Single positivity conditions for spinless fermions on a graph of six sites and six bonds

The c are fermion operators, and n = c†c. There are N particles. Enclose the lowest eigenvalue E₀ of
  (a) H = 2n₁n₂ + 8n₂n₃ + 2n₃n₄ + 8n₃n₅ + 2n₄n₅ + 2n₅n₆ + (c†₁c₂ − c†₂c₃ + c†₃c₄ − c†₃c₅ − c†₄c₅ + c†₅c₆ + h.c.); N = 2
  (b) H = 3n₁n₂ + 3n₂n₃ + 3n₃n₄ + 3n₃n₅ + 3n₄n₅ + 3n₅n₆ + (c†₁c₂ − c†₂c₃ − c†₃c₄ − c†₃c₅ − c†₄c₅ + c†₅c₆ + h.c.); N = 2

Bounds are rounded outwards (lower ones down, upper ones up). Percentages come from the rounded numbers as printed.

(a) H is unchanged by complex conjugation. Average the ground state over the group that this generates, and write ≃ between operators that then have equal means. Then H ≃ 2c†₁c₂ − 2c†₂c₃ + 2c†₃c₄ − 2c†₃c₅ − 2c†₄c₅ + 2c†₅c₆ + 2n₁n₂ + 8n₂n₃ + 2n₃n₄ + 8n₃n₅ + 2n₄n₅ + 2n₅n₆. The aim is to write this as a constant plus positive multiples of operators P with ⟨P⟩ ≥ 0. Below, |A|² is A†A. The standard conditions D, Q and G are A†A for A made of cc, c†c† and c†c, while T1 and T2 are A†A + AA† for ccc and c†cc.

With inequalities on single sites and bonds, the operators are
  P₁ = 2 − Σn (mean 0)
  P₂ = n₁n₂ (D)
  P₃ = |n₁(1 − n₂) + c†₁c₂|² = n₁ + n₂ − 2n₁n₂ + (c†₁c₂ + h.c.) ≃ n₁ + n₂ + 2c†₁c₂ − 2n₁n₂
  P₄ = |2n₁(1 − n₂) + c†₁c₂|² = 4n₁ + n₂ − 5n₁n₂ + (2c†₁c₂ + h.c.) ≃ 4n₁ + n₂ + 4c†₁c₂ − 5n₁n₂
  P₅ = n₂n₃ (D)
  P₆ = |n₂(1 − n₃) − c†₂c₃|² = n₂ + n₃ − 2n₂n₃ − (c†₂c₃ + h.c.) ≃ n₂ + n₃ − 2c†₂c₃ − 2n₂n₃
  P₇ = n₃n₄ (D)
  P₈ = (1 − n₃)(1 − n₄) = 1 − n₃ − n₄ + n₃n₄ (Q)
  P₉ = |n₃(1 − n₄) + c†₃c₄|² = n₃ + n₄ − 2n₃n₄ + (c†₃c₄ + h.c.) ≃ n₃ + n₄ + 2c†₃c₄ − 2n₃n₄
  P₁₀ = n₃n₅ (D)
  P₁₁ = (1 − n₃)(1 − n₅) = 1 − n₃ − n₅ + n₃n₅ (Q)
  P₁₂ = |n₃(1 − n₅) − c†₃c₅|² = n₃ + n₅ − 2n₃n₅ − (c†₃c₅ + h.c.) ≃ n₃ + n₅ − 2c†₃c₅ − 2n₃n₅
  P₁₃ = n₄n₅ (D)
  P₁₄ = |n₄(1 − n₅) − c†₄c₅|² = n₄ + n₅ − 2n₄n₅ − (c†₄c₅ + h.c.) ≃ n₄ + n₅ − 2c†₄c₅ − 2n₄n₅
  P₁₅ = n₅n₆ (D)
  P₁₆ = |n₅(1 − n₆) + c†₅c₆|² = n₅ + n₆ − 2n₅n₆ + (c†₅c₆ + h.c.) ≃ n₅ + n₆ + 2c†₅c₆ − 2n₅n₆
  P₁₇ = |n₅(1 − n₆) + 2c†₅c₆|² = n₅ + 4n₆ − 5n₅n₆ + (2c†₅c₆ + h.c.) ≃ n₅ + 4n₆ + 4c†₅c₆ − 5n₅n₆
Then 3H ≃ 5P₁ + 13P₂ + P₃ + P₄ + 30P₅ + 3P₆ + 11P₇ + P₈ + 3P₉ + 27P₁₀ + 3P₁₁ + 3P₁₂ + 12P₁₃ + 3P₁₄ + 13P₁₅ + P₁₆ + P₁₇ − 14, so E₀ ≥ −14/3 ≥ −4.6667.

Allowing triangles too, the new operators are
  P₁₈ = n₄
  P₁₉ = (1 − n₂)(1 − n₃) = 1 − n₂ − n₃ + n₂n₃ (Q)
  P₂₀ = |c₃ + c₄ − c₅|² = n₃ + n₄ + n₅ + (c†₃c₄ − c†₃c₅ − c†₄c₅ + h.c.) ≃ n₃ + n₄ + n₅ + 2c†₃c₄ − 2c†₃c₅ − 2c†₄c₅
  P₂₁ = n₃n₄n₅ + (1 − n₃)(1 − n₄)(1 − n₅) = 1 − n₃ − n₄ − n₅ + n₃n₄ + n₃n₅ + n₄n₅ (T1)
Then 4H ≃ 6P₁ + 17P₂ + 2P₃ + P₄ + 39P₅ + 4P₆ + 7P₇ + 31P₁₀ + 7P₁₃ + 17P₁₅ + 2P₁₆ + P₁₇ + 3P₁₈ + P₁₉ + 4P₂₀ + P₂₁ − 14, so E₀ ≥ −7/2 = −3.5.

For an upper bound, take the state (unnormalized; a ket lists its sites' occupations, and its own creation operators stand in the order of those sites):
  |101000⟩ + 3|100100⟩ + 5|100010⟩ − 4|100001⟩ − 4|010100⟩ − 6|010010⟩ + 5|010001⟩ − |001100⟩ − |001010⟩ + 3|001001⟩ + |000110⟩ − |000101⟩ on sites 1, 2, 3, 4, 5 and 6, with ⟨c†₁c₂⟩ = −62/141, ⟨c†₂c₃⟩ = 25/141, ⟨c†₃c₄⟩ = −1/141, ⟨c†₃c₅⟩ = 2/47, ⟨c†₄c₅⟩ = 40/141, ⟨c†₅c₆⟩ = −18/47, ⟨n₁n₂⟩ = ⟨n₂n₃⟩ = ⟨n₅n₆⟩ = 0, ⟨n₃n₄⟩ = ⟨n₃n₅⟩ = ⟨n₄n₅⟩ = 1/141
This gives 2·(−62/141) − 2·(25/141) + 2·(−1/141) − 2·(2/47) − 2·(40/141) + 2·(−18/47) = −8/3 from the hopping and 12·(1/141) = 4/47 from the interaction. So ⟨H⟩ = −364/141 ≤ −2.5815.

Hence −3.5 ≤ E₀ ≤ −2.5815, a gap of 34% of the energy that the trial state gains by hopping (2.667). Numerically (uncertified) E₀ ≈ −2.6064, so the lower bound has 97% of the slack.

(b) Average as before. Then H ≃ 2c†₁c₂ − 2c†₂c₃ − 2c†₃c₄ − 2c†₃c₅ − 2c†₄c₅ + 2c†₅c₆ + 3n₁n₂ + 3n₂n₃ + 3n₃n₄ + 3n₃n₅ + 3n₄n₅ + 3n₅n₆.

With inequalities on single sites and bonds, the operators are
  P₁ = 2 − Σn (mean 0)
  P₂ = n₁n₂ (D)
  P₃ = |n₁(1 − n₂) + c†₁c₂|² = n₁ + n₂ − 2n₁n₂ + (c†₁c₂ + h.c.) ≃ n₁ + n₂ + 2c†₁c₂ − 2n₁n₂
  P₄ = |2n₁(1 − n₂) + c†₁c₂|² = 4n₁ + n₂ − 5n₁n₂ + (2c†₁c₂ + h.c.) ≃ 4n₁ + n₂ + 4c†₁c₂ − 5n₁n₂
  P₅ = n₂n₃ (D)
  P₆ = |n₂(1 − n₃) − c†₂c₃|² = n₂ + n₃ − 2n₂n₃ − (c†₂c₃ + h.c.) ≃ n₂ + n₃ − 2c†₂c₃ − 2n₂n₃
  P₇ = n₃n₄ (D)
  P₈ = (1 − n₃)(1 − n₄) = 1 − n₃ − n₄ + n₃n₄ (Q)
  P₉ = |n₃(1 − n₄) − c†₃c₄|² = n₃ + n₄ − 2n₃n₄ − (c†₃c₄ + h.c.) ≃ n₃ + n₄ − 2c†₃c₄ − 2n₃n₄
  P₁₀ = n₃n₅ (D)
  P₁₁ = (1 − n₃)(1 − n₅) = 1 − n₃ − n₅ + n₃n₅ (Q)
  P₁₂ = |n₃(1 − n₅) − c†₃c₅|² = n₃ + n₅ − 2n₃n₅ − (c†₃c₅ + h.c.) ≃ n₃ + n₅ − 2c†₃c₅ − 2n₃n₅
  P₁₃ = n₄n₅ (D)
  P₁₄ = |n₄(1 − n₅) − c†₄c₅|² = n₄ + n₅ − 2n₄n₅ − (c†₄c₅ + h.c.) ≃ n₄ + n₅ − 2c†₄c₅ − 2n₄n₅
  P₁₅ = n₅n₆ (D)
  P₁₆ = |n₅(1 − n₆) + c†₅c₆|² = n₅ + n₆ − 2n₅n₆ + (c†₅c₆ + h.c.) ≃ n₅ + n₆ + 2c†₅c₆ − 2n₅n₆
  P₁₇ = |n₅(1 − n₆) + 2c†₅c₆|² = n₅ + 4n₆ − 5n₅n₆ + (2c†₅c₆ + h.c.) ≃ n₅ + 4n₆ + 4c†₅c₆ − 5n₅n₆
Then 3H ≃ 5P₁ + 16P₂ + P₃ + P₄ + 15P₅ + 3P₆ + 14P₇ + P₈ + 3P₉ + 12P₁₀ + 3P₁₁ + 3P₁₂ + 15P₁₃ + 3P₁₄ + 16P₁₅ + P₁₆ + P₁₇ − 14, so E₀ ≥ −14/3 ≥ −4.6667.

Allowing triangles too, the new operators are
  P₁₈ = |n₃(1 − n₄) − 2c†₃c₄|² = n₃ + 4n₄ − 5n₃n₄ − (2c†₃c₄ + h.c.) ≃ n₃ + 4n₄ − 4c†₃c₄ − 5n₃n₄
  P₁₉ = |c†₃ + c†₄ + c†₅|² = 3 − n₃ − n₄ − n₅ − (c†₃c₄ + c†₃c₅ + c†₄c₅ + h.c.) ≃ 3 − n₃ − n₄ − n₅ − 2c†₃c₄ − 2c†₃c₅ − 2c†₄c₅
Then 3H ≃ 5P₁ + 16P₂ + P₃ + P₄ + 15P₅ + 3P₆ + 14P₇ + 13P₁₀ + 2P₁₂ + 13P₁₃ + 2P₁₄ + 16P₁₅ + P₁₆ + P₁₇ + P₁₈ + P₁₉ − 13, so E₀ ≥ −13/3 ≥ −4.3334.

For an upper bound, take the state:
  4|101000⟩ + 4|100100⟩ + 5|100010⟩ − 3|100001⟩ − 2|011000⟩ − 4|010100⟩ − 5|010010⟩ + 3|010001⟩ − |001100⟩ − |001010⟩ + 2|001001⟩ + |000101⟩ on sites 1, 2, 3, 4, 5 and 6, with ⟨c†₁c₂⟩ = −58/127, ⟨c†₂c₃⟩ = 15/127, ⟨c†₃c₄⟩ = 26/127, ⟨c†₃c₅⟩ = 30/127, ⟨c†₄c₅⟩ = 41/127, ⟨c†₅c₆⟩ = −32/127, ⟨n₁n₂⟩ = ⟨n₄n₅⟩ = ⟨n₅n₆⟩ = 0, ⟨n₂n₃⟩ = 4/127, ⟨n₃n₄⟩ = ⟨n₃n₅⟩ = 1/127
This gives 2·(−58/127) − 2·(15/127) − 2·(26/127) − 2·(30/127) − 2·(41/127) + 2·(−32/127) = −404/127 from the hopping and 3·(4/127) + 6·(1/127) = 18/127 from the interaction. So ⟨H⟩ = −386/127 ≤ −3.0393.

Hence −4.3334 ≤ E₀ ≤ −3.0393, a gap of 41% of the energy that the trial state gains by hopping (3.181). Numerically E₀ ≈ −3.0880, so the lower bound has 96% of the slack.